The ground-state spin of Mn₁₅ as a centred cube with capped faces and no cube edges

Sites 1…14 are Mn³⁺ (s = 2); site 15 is Mn²⁺ (s = 5/2). H = Σ J Sᵢ·Sⱼ over 32 bonds (model values, cm⁻¹):
J = 4 on 1–15, 2–10, 2–11, 2–13, 2–15, 3–9, 3–12, 3–13, 3–15, 4–15, 5–9, 5–11, 5–14, 5–15, 6–15, 7–15, 8–10, 8–12, 8–14, 8–15
J = −4 on 1–9, 1–11, 1–13, 4–10, 4–12, 4–13, 6–10, 6–11, 6–14, 7–9, 7–12, 7–14
Without diagonalizing, which total spin from 1/2 to 61/2 has the least energy E(S)? M is the total Sᶻ.

Bounds, including those in the coupled state's steps, are rounded outwards (lower ones down, upper ones up) unless marked “about”. Differences and the percentage come from the printed bounds.

Lieb–Mattis fails on the loop 1–9–3–15–1, with its 3 antiferromagnetic bonds. A best collinear state turns 2, 3, 5, 8 down and frustrates 1–15, 4–15, 6–15, 7–15, for an energy −544 + 2×80 = −384 and |M| = 29/2. Others tie with it at |M| = 19/2.

S(A) sums the spins on the sites A, and a ⊗ b → c gives the sizes of two spins and of their sum. In a coupled state Sᵢ acts as gᵢS(A) (projection theorem), with g = 1 at first. Joining A to B adds the energy K times the product S(A)·S(B), where K = Σ J gᵢgⱼ over the bonds between them:
  Align S(1,4,6,7) to 8: g = 1/4.
  Align S(2,5) to 4: g = 1/2.
  Align S(3,8) to 4: g = 1/2.
  Align S(9,10,12,13,14) to 10: g = 1/5.
  S(1,4,6,7) with S₁₅, 8 ⊗ 5/2 → 15/2: product (63.75 − 72 − 8.75)/2 = −8.5, K = 4×4×(1/4) = 4, energy −34; g scales by (72 − 8.5)/63.75 = 254/255 and 1/255.
  S(1,4,6,7,15) with S(9,10,12,13,14), 15/2 ⊗ 10 → 35/2: product (323.75 − 63.75 − 110)/2 = 75, K = −10×4×(1/5)×(127/510) = −508/255, energy −2540/17; g scales by (63.75 + 75)/323.75 = 3/7 and 4/7.
  S(1,4,6,7,9,10,12,13,14,15) with S(3,8), 35/2 ⊗ 4 → 27/2: product (195.75 − 323.75 − 20)/2 = −74, K = 6×4×(4/35)×(1/2) + 2×4×(1/595)×(1/2) = 164/119, energy < −101.983; g scales by (323.75 − 74)/195.75 = 37/29 and −8/29.
  S(1,3,4,6…10,12,13,14,15) with S₁₁, 27/2 ⊗ 2 → 31/2: product (255.75 − 195.75 − 6)/2 = 27, K = −2×4×(4699/34510) < −1.08930, energy < −29.411; g scales by (195.75 + 27)/255.75 = 27/31 and 4/31.
  S(1,3,4,6…15) with S(2,5), 31/2 ⊗ 4 → 23/2: product (143.75 − 255.75 − 20)/2 = −66, K = 4×4×(3996/31465)×(1/2) + 2×4×(4/31)×(1/2) + 2×4×(999/534905)×(1/2) > 1.53958, energy < −101.612.
So min E ≤ −34 − 2540/17 − 101.983 − 29.411 − 101.612 < −416.41, with S = 23/2. A matrix-product state certifies E(25/2) ≤ −444.7. Any sector with a lower bound above that is out.

Split H − 28.8M into solvable pieces and their symmetry images, whose minima add up to a lower bound. M′ is a piece's own M:
  −4 S₁·S₉ is least at 2 ⊗ 2 → 4: 4×(−4) = −16 [12 images]
  1.6 S₂·S₁₀ − 4.8M′ is least at 2 ⊗ 2 → 2: 1.6×(−3) − 4.8×2 = −14.4 [12 images]
  1.2 S₂·S(10,11) − 4.8M′ is least at 2 ⊗ 4 → 3: 1.2×(−7) − 4.8×3 = −22.8 [12 images]
  4 S₁₅·S(1,4,6,7) − 28.8M′ is least at 5/2 ⊗ 8 → 13/2: 4×(−16) − 28.8×(13/2) = −251.2
  4 S₁₅·S(2,3,5,8) is least at 5/2 ⊗ 8 → 11/2: 4×(−22.5) = −90
Bonds in several pieces get their full J: 1.6 + 2×1.2 = 4 on 2–10 (and bonds equivalent by symmetry). The pieces' fields total 28.8 on 1, 4, 6, 7, 15; 6×4.8 = 28.8 on 2, 3, 5, 8…14. The sum is −12×16 − 12×14.4 − 12×22.8 − 251.2 − 90 = −979.6, so at M = S, E(S) ≥ −979.6 + 28.8S. That reaches −444.7 at S ≈ 18.57, and excludes S ≥ 39/2.

A moment bound minimizes ⟨H⟩ requiring only ⟨O†O⟩ ≥ 0 for spin polynomials O of a given degree (at degree 3, scalars and vectors on connected sites), and that S² acts as S(S+1) in the moments used. Optimality adds two facts about a sector's lowest state: ⟨[H, Sᵢ·Sⱼ×Sₖ]⟩ = 0, and ⟨[O, [H, O]]⟩ ≥ 0 for O = Σ c Sᵢ·Sⱼ. Certified bounds on E(S) (costs are for S = 25/2), with a dash where one wasn't run:
S | multiplets | degree 1 (13 moments, <0.1 s) ≥ | degree 2 (351, 0.2 s) ≥ | + optimality (351, 0.4 s) ≥ | + degree 3 (2964, 14 s) ≥ | trial ≤
1/2 | 7.9×10⁷ | −439.70 | – | – | – | –
3/2 | 1.5×10⁸ | −446.03 | −342.41 | – | – | –
5/2 | 2.1×10⁸ | −452.43 | −347.19 | – | – | –
7/2 | 2.5×10⁸ | −459.49 | −353.44 | – | – | –
9/2 | 2.7×10⁸ | −468.44 | −361.16 | – | – | –
11/2 | 2.8×10⁸ | −479.33 | −370.46 | – | – | –
13/2 | 2.7×10⁸ | −492.13 | −381.36 | – | – | –
15/2 | 2.4×10⁸ | −506.79 | −393.82 | – | – | –
17/2 | 2.1×10⁸ | −523.27 | −407.68 | – | – | –
19/2 | 1.7×10⁸ | −541.51 | −422.47 | – | – | –
21/2 | 1.4×10⁸ | −561.45 | −436.25 | – | – | –
23/2 | 1.0×10⁸ | −583.00 | −444.61 | −444.26 | −442.67 | −442.52
25/2 | 7.5×10⁷ | −603.02 | −447.05 | −446.69 | −444.87 | −444.70
27/2 | 5.2×10⁷ | −615.28 | −444.05 | −443.61 | −441.34 | −441.14
29/2 | 3.4×10⁷ | −620.58 | −436.15 | – | – | –
31/2 | 2.2×10⁷ | −619.67 | −424.06 | – | – | –
33/2 | 1.3×10⁷ | −613.54 | −409.31 | – | – | –
35/2 | 7,526,650 | −603.35 | −392.16 | – | – | –
37/2 | 4,097,639 | −589.95 | −372.74 | – | – | –
The spins not listed are already excluded.

Degree 1 removes S = 1/2; degree 2 removes S = 3/2 to 23/2 and 27/2 to 37/2. E(25/2) is enclosed to 0.17 cm⁻¹ (0.038% of 444.7). So the ground state has S = 25/2, and not the collinear 19/2 or 29/2. The lowest level of another spin lies between −442.67 + 444.7 = 2.03 and −442.52 + 444.87 = 2.35 cm⁻¹ higher. In H − hM, no higher spin crosses before h = −441.34 + 444.7 = 3.36 cm⁻¹, about 3.6 T at g = 2 (0.9337 cm⁻¹ per tesla).

Uncertified mean ⟨Sᶻᵢ⟩ at M = S = 25/2 in the last relaxation (trial state in brackets): 1.95 (1.95) on {1,4,6,7}, −1.38 (−1.38) on {2,3,5,8}, 1.82 (1.82) on {9…14}, −0.67 (−0.66) on {15}. Over all sites they add up to M, apart from rounding.